Bounds on the charge gap of benzimidazole in the Hubbard model

The molecule is C₇H₆N₂, with the SMILES c1ccc2[nH]cnc2c1. Its nine heavy atoms, numbered in that order, have one π orbital each, and the 10 bonds are 1–2–…–9, 1–9 and 4–8. The Hamiltonian is H = −t Σ hᵢⱼ + Σ εᵢnᵢ + U Σ nᵢ↑nᵢ↓, where hᵢⱼ = Σσ (c†ᵢσ cⱼσ + h.c.) hops along a bond. Here t = 1 and U = 8, so energies are in units of t. The site energy εᵢ is −5.5 on nitrogen 5, −0.5 on nitrogen 7, and 0 elsewhere.

E(N) is the lowest energy of this finite lattice model with N π electrons and any spin. We bound Δ = E(11) + E(9) − 2E(10), the model's ionization energy less its electron affinity.

Bounds are rounded outwards (lower ones down, upper ones up). Differences and percentages come from the printed numbers.

The Hückel levels are −5.8604, −2.1263, −1.5388, −0.9511, −0.7278, 0.7175, 1.0542, 1.3200 and 2.1128, so 10 free electrons close a shell below a gap of 1.4453. Atom by atom, the frontier orbitals are (0.13, 0.45, 0.20, −0.30, −0.04, 0.47, 0.38, −0.39, −0.36) at −0.7278 and (0.01, 0.35, −0.26, −0.16, 0.13, −0.67, 0.35, 0.25, −0.36) at 0.7175.

energy | N = 9 | N = 10 | N = 11 | second difference
free electrons | −21.6810 | −22.4088 | −21.6913 | 1.4453
least interaction energy | 0 | 8 | 16 | 0
best determinant found (upper bounds) | −8.563 | −5.826 | 0.998 | 4.087
Lanczos vector (upper bounds) | −9.483 | −6.588 | −0.108 | 3.585

The Lanczos vectors have spins 1/2, 0 and 1/2. To prove Δ > 0, lower bounds on E(9) and E(11) must add up to more than 2×(−6.588) = −13.176. For each N we minimize ⟨H⟩ over moments for which ⟨A†B⟩ is a positive semidefinite matrix and ⟨A†(Σnᵢ − N)⟩ = 0, and verify the dual solution in interval arithmetic. For N = 9 and 11 every multiplet has a member with total Sᶻ = ½, so that is fixed too. Rung 0 draws A and B from 1, cᵢσ, nᵢ, nᵢ↑nᵢ↓, cᵢ↑cᵢ↓ and the spins Sᵢ, and each later rung adds a family, all together with adjoints, spin-rotated images and i ↔ j.

rung | added | most moments | seconds | E(9) ≥ | E(10) ≥ | E(11) ≥ | Δ ≥ | Δ ≤
0 | – | 495 | 0.7 | −17.838 | −14.350 | −5.692 | −10.354 | 19.109
1 | nᵢ↓cᵢ↑ on the 9 atoms | 711 | 0.8 | −10.658 | −7.460 | −1.470 | 1.048 | 5.329
2 | Sᶻᵢcⱼ↑ + S⁻ᵢcⱼ↓ on the 10 bonds | 1644 | 7.4 | −10.093 | −6.973 | −0.739 | 2.344 | 4.355
3 | Sᶻᵢcₖ↑ + S⁻ᵢcₖ↓ on the 13 pairs i, k two bonds apart | 3859 | 49 | −9.884 | −6.782 | −0.618 | 2.674 | 3.973
4 | Sᵢ×Sⱼ on the 10 bonds | 3988 | 77 | −9.882 | −6.779 | −0.618 | 2.676 | 3.967

Rung 1 is the first to prove Δ > 0. By the last, 10 electrons are favoured over both 9 and 11 for every chemical potential between −6.588 + 9.882 = 3.294 and −0.618 + 6.588 = 5.970. From rung 2 on, the interaction provably widens the free gap of 1.4453. Rung 3 shows that the determinants' 4.087 is too high. The last brackets on the three energies are 0.399, 0.191 and 0.510 wide, which makes that on Δ 1.291 wide, or 36% of the trial states' |Δ|.

Rung 2 gives these bounds when it is told less about the sector.

rung 2 with | E(9) ≥ | E(10) ≥ | E(11) ≥ | Δ ≥ | Δ ≤
no condition on Sᶻ | −10.161 | −6.973 | −0.782 | 2.233 | 4.355
only ⟨Σnᵢ⟩ = N | −10.161 | −6.973 | −0.782 | 2.233 | 4.355

These are some of the last rung's uncertified moments, with the trial states' in brackets.

moment | N = 9 | N = 10 | N = 11
⟨n₁⟩ | 0.984 (0.998) | 1.003 (1.001) | 1.121 (1.086)
⟨n₂⟩ | 0.982 (0.996) | 1.003 (1.001) | 1.120 (1.104)
⟨n₃⟩ | 0.973 (0.985) | 1.007 (1.005) | 1.120 (1.101)
⟨n₄⟩ | 0.914 (0.938) | 1.023 (1.022) | 1.137 (1.124)
⟨n₅⟩ | 1.304 (1.239) | 1.907 (1.924) | 1.930 (1.938)
⟨n₆⟩ | 0.916 (0.879) | 1.020 (1.019) | 1.087 (1.091)
⟨n₇⟩ | 0.987 (0.987) | 1.024 (1.021) | 1.169 (1.206)
Σ⟨nᵢ↑nᵢ↓⟩ | 0.601 (0.532) | 1.324 (1.313) | 2.217 (2.232)